Diffusion coefficient of an exclusion process with longer or concerted jumps

Each site of an infinite chain is empty (0) or holds a particle (1). Strings of adjacent sites change at these rates:
0100 ⇌ 0010: 1 both ways
0101 ⇌ 0011: 2 both ways
1100 ⇌ 1010: 2 both ways
1101 ⇌ 1011: 1 both ways
100 ⇌ 001: 1/2 both ways
110 ⇌ 011: 1 both ways
In equilibrium the sites are independent, and 0, 1 have probabilities 3/4, 1/4. Particles are conserved, so there is no gap: if nothing else is conserved, hydrodynamics predicts that a wave of small wave number k relaxes at the rate Dk². Bound the Green–Kubo coefficient D.

Bounds are rounded outwards (lower ones down, upper ones up). Percentages come from the printed bounds, and the one after “at least” is rounded down.

The density is 1/4, and the particle number's variance per site is χ = 3/16. By the Varadhan–Spohn formula, Dχ is the infimum of ΣPc(d + δG)². The sum is over the forward moves, of probability P, rate c and particle displacement d, and δG is the change in any weighted count G of local patterns. G = 0 gives Dχ ≤ (27/256) + (9/256)(2) + (9/256)(2) + (3/256) + (9/64)(1/2)(4) + (3/64)(4) = 93/128, so D ≤ 31/8.

Upper bounds. Let N count a pattern, with * for any site. Scaling one count optimally removes b²/A, where b = ΣPc·d·δG and A = ΣPc·δG². For G = N(1*11) − N(11*1), the flux Pc, in units of 1/524288, splits by (d, δG) as (1, −1): 30240, (1, 0): 90672, (1, 1): 12096, (1, 2): 2160, (2, −2): 567, (2, −1): 8100, (2, 0): 44106, (2, 1): 8100, (2, 2): 567. The distinct gains from a pattern of up to 4 sites that contains no 0, alone or less its mirror image:
G | b | A | D ≤
N(1*11) | −27/2048 | 0.07416 | 3.863
N(1*11) − N(11*1) | −27/1024 | 0.1368 | 3.848

Lower bounds. Take other reversible rates a, of either sign, on the same moves, such that forward minus backward rates in a window equal h(window less its last site) − h(window less its first). Then ΣPa·δG = 0 for every G, and Cauchy–Schwarz gives Dχ ≥ (ΣPad)²/Σ(Pa²/c).
With each rule padded to 4 sites (an odd extra site goes on the right), take a = 2 for 0100→0010, 3 for 0101→0011, 3 for 1100→1010, 4 for 1101→1011, 2 for 1000→0010, 2 for 1001→0011, 4 for 1100→0110, 4 for 1101→0111. Then h = 4[*1*] + [*11] + 2[1**] − [1*1] + 3[11*], where brackets test a pattern. So Dχ ≥ (45/32)²/(717/256), and D ≥ 900/239.
With each rule padded to 6 sites (an odd extra site goes on the right), take a = 9 for 001000→000100, 9 for 001001→000101, 9 for 101000→100100, 9 for 101001→100101, 14 for 001010→000110, 10 for 001011→000111, 16 for 101010→100110, 12 for 101011→100111, 14 for 011000→010100, 16 for 011001→010101, 10 for 111000→110100, 12 for 111001→110101, 12 for 011010→010110, 10 for 011011→010111, 10 for 111010→110110, 8 for 111011→110111, 8 for 010000→000100, 8 for 010001→000101, 8 for 010010→000110, 9 for 010011→000111, 8 for 110000→100100, 8 for 110001→100101, 7 for 110010→100110, 8 for 110011→100111, 15 for 011000→001100, 14 for 011001→001101, 17 for 011010→001110, 17 for 011011→001111, 18 for 111000→101100, 17 for 111001→101101, 19 for 111010→101110, 19 for 111011→101111. Then h = 17[**1**] + 5[**11*] − 3[**111] + 8[*1***] − 5[*1*1*] + 4[*1*11] + 12[*11**] − [*11*1] − [*111*] − [1**11] + 2[1*1*1] − 3[1*11*] − [11**1] + 4[11*1*] − [111**]. So Dχ ≥ (1479/256)²/(95547/2048), and D ≥ 3.815.

Optimizing over all patterns, or all such rates, within a window:
sites | independent choices of a | D ≥ | D ≤ | seconds
2 | – | – | 3.875 | <0.01
3 | – | – | 3.875 | <0.01
4 | 4 | 3.772 | 3.8479 | 0.01
5 | – | – | 3.84700 | 0.04
6 | 13 | 3.822 | 3.84682 | 0.1
7 | – | – | 3.84679 | 0.6
8 | 48 | 3.8439 | 3.84678 | 2
10 | 187 | 3.84653 | – | 3

So 3.84653 ≤ D ≤ 3.84678, a width of 0.0065% of the upper bound. The uncorrelated estimate G = 0 is too high by at least 0.73%. With the same rates at other densities (a on 8 sites, G on 7):
density | bound from G = 0 | D ≥ | D ≤
1/28 | 3.141 | 3.139 | 3.140
1/10 | 3.380 | 3.372 | 3.374
1/2 | 4.500 | 4.445 | 4.451
3/4 | 4.875 | 4.843 | 4.847